Magnetization steps of spins 1/2 on a 13-site fragment of the face-centred cubic lattice

All 13 sites have spin s = 1/2. H = Σ J Sᵢ·Sⱼ over 18 bonds:
J = 1 on 1–2, 1–4, 2–3, 2–4, 3–4, 4–9, 5–7, 5–10, 6–7, 6–10, 7–9, 7–10, 8–11, 8–12, 9–11, 11–12, 11–13, 12–13
Bound the lowest energy E(S) of each total spin. With M the total Sᶻ, which M are provably the ground state's in H − hM?

Bounds on E(S) are rounded outwards (lower ones down, upper ones up), and the largest ε is rounded up. Gaps, steps and percentages come from the printed numbers.

The polarized state has E(13/2) = 18×0.25 = 4.5. A magnon Σ uᵢS⁻ᵢ lowers this by ε if εuᵢ = Σⱼ J sⱼ(uᵢ − uⱼ). Here Σⱼ J sⱼ is 1 on {1,3,5,6,8,13}, 1.5 on {2,9,10,12} and 2 on {4,7,11}, which leads to ε(ε − 1)³(ε − 2)³(ε² − (5/2)ε + 1/4)²(ε² − 4ε + 13/4) = 0. The largest ε is the top root of ε² − 4ε + 13/4, just under 2.8661. Magnons are bosons whose hard cores and SᶻSᶻ repulsion (J > 0) only raise the energy, so E(13/2 − k) ≥ 4.5 − 2.8661k, and ε is the saturation field.

For S = 7/2, split H − 2.25M into solvable pieces, whose minima add up to a lower bound. S(A) sums the spins on the sites A, and a ⊗ b → c gives the sizes of two spins and of their sum. M′ is a piece's own M:
  0.5 S₂·S(1,3) − 0.75M′ is least at 1/2 ⊗ 1 → 1/2: 0.5×(−1) − 0.75×(1/2) = −0.875; likewise S₁₀·S(5,6) and S₁₂·S(8,13)
  0.5 S₄·S(1,3,9) − 0.75M′ is least at 1/2 ⊗ 3/2 → 1: 0.5×(−1.25) − 0.75×1 = −1.375; likewise S₇·S(5,6,9) and S₁₁·S(8,9,13)
  0.5 S₉·S(4,7,11) is least at 1/2 ⊗ 3/2 → 1: 0.5×(−1.25) = −0.625
  0.25 S(1,2,4)² − 0.75M′ is least at spin 1/2: 0.25×0.75 − 0.75×(1/2) = −0.1875; likewise S(2,3,4)², S(5,7,10)², S(6,7,10)², S(8,11,12)² and S(11,12,13)²
Bonds in several pieces get their full J: 2×0.5 = 1 on 1–2, 1–4, 2–4, 4–9 (and bonds equivalent by symmetry). The pieces' fields total 3×0.75 = 2.25 on every site. Subtract the squares' s(s+1) terms, 3.375. The sum is −3×0.875 − 3×1.375 − 0.625 − 6×0.1875 − 3.375 = −11.875, so at M = S, E(S) ≥ −11.875 + 2.25S.

A moment bound minimizes ⟨H⟩ requiring only ⟨O†O⟩ ≥ 0 for spin polynomials O of a given degree (at degree 3, scalars and vectors on connected sites), and that S² acts as S(S+1) in the moments used. From degree 2 it also uses two facts about a sector's lowest state: ⟨[H, Sᵢ·Sⱼ×Sₖ]⟩ = 0, and ⟨[O, [H, O]]⟩ ≥ 0 for O = Σ c Sᵢ·Sⱼ. At S = 7/2 the sizes are 13 (<0.1 s), 177 (0.2 s) and 284 (0.3 s) moments. Certified bounds on E(S), with the pieces retuned for each S:
S | multiplets | magnons ≥ | pieces ≥ | degree 1 ≥ | degree 2 ≥ | degree 3 ≥ | trial ≤
11/2 | 12 | 1.633 | 1.426 | −4.643 | 1.633 | 1.633 | 1.634
9/2 | 65 | −1.233 | −1.561 | −6.187 | −0.792 | −0.702 | −0.694
7/2 | 208 | −4.099 | −3.979 | −7.396 | −2.935 | −2.924 | −2.919
5/2 | 429 | −6.965 | −5.467 | −8.271 | −4.091 | −3.968 | −3.876
3/2 | 572 | −9.831 | −6.000 | −8.810 | −5.117 | −4.936 | −4.845
1/2 | 429 | −12.697 | −6.250 | −9.001 | −5.829 | −5.827 | −5.826

Relative to the spectrum's width, about 4.5 + 5.826 = 10.326, the worst gaps to the trial energies are 67% for magnons (at S = 1/2), 15% for pieces (at S = 5/2), 61% for degree 1 (at S = 11/2), 2.6% for degree 2 (at S = 3/2) and 0.89% for degree 3 (at S = 5/2).

M = S is lowest wherever its trial energy − hS is below the lower bound − hS′ of every other spin S′. That proves these steps below saturation:
  M = 1/2 between h = 0 and −4.936 + 5.826 = 0.89
  M = 7/2 between h = −2.919 + 3.968 = 1.049 and −0.702 + 2.919 = 2.217
  M = 9/2 between h = −0.694 + 2.924 = 2.23 and 1.633 + 0.694 = 2.327
  M = 11/2 between h = 1.634 + 0.702 = 2.336 and 4.5 − 1.634 = 2.866
The widest of these, at 7/13 of the full M, spans 41% of the saturation field. The table leaves M = 3/2 and 5/2 undecided.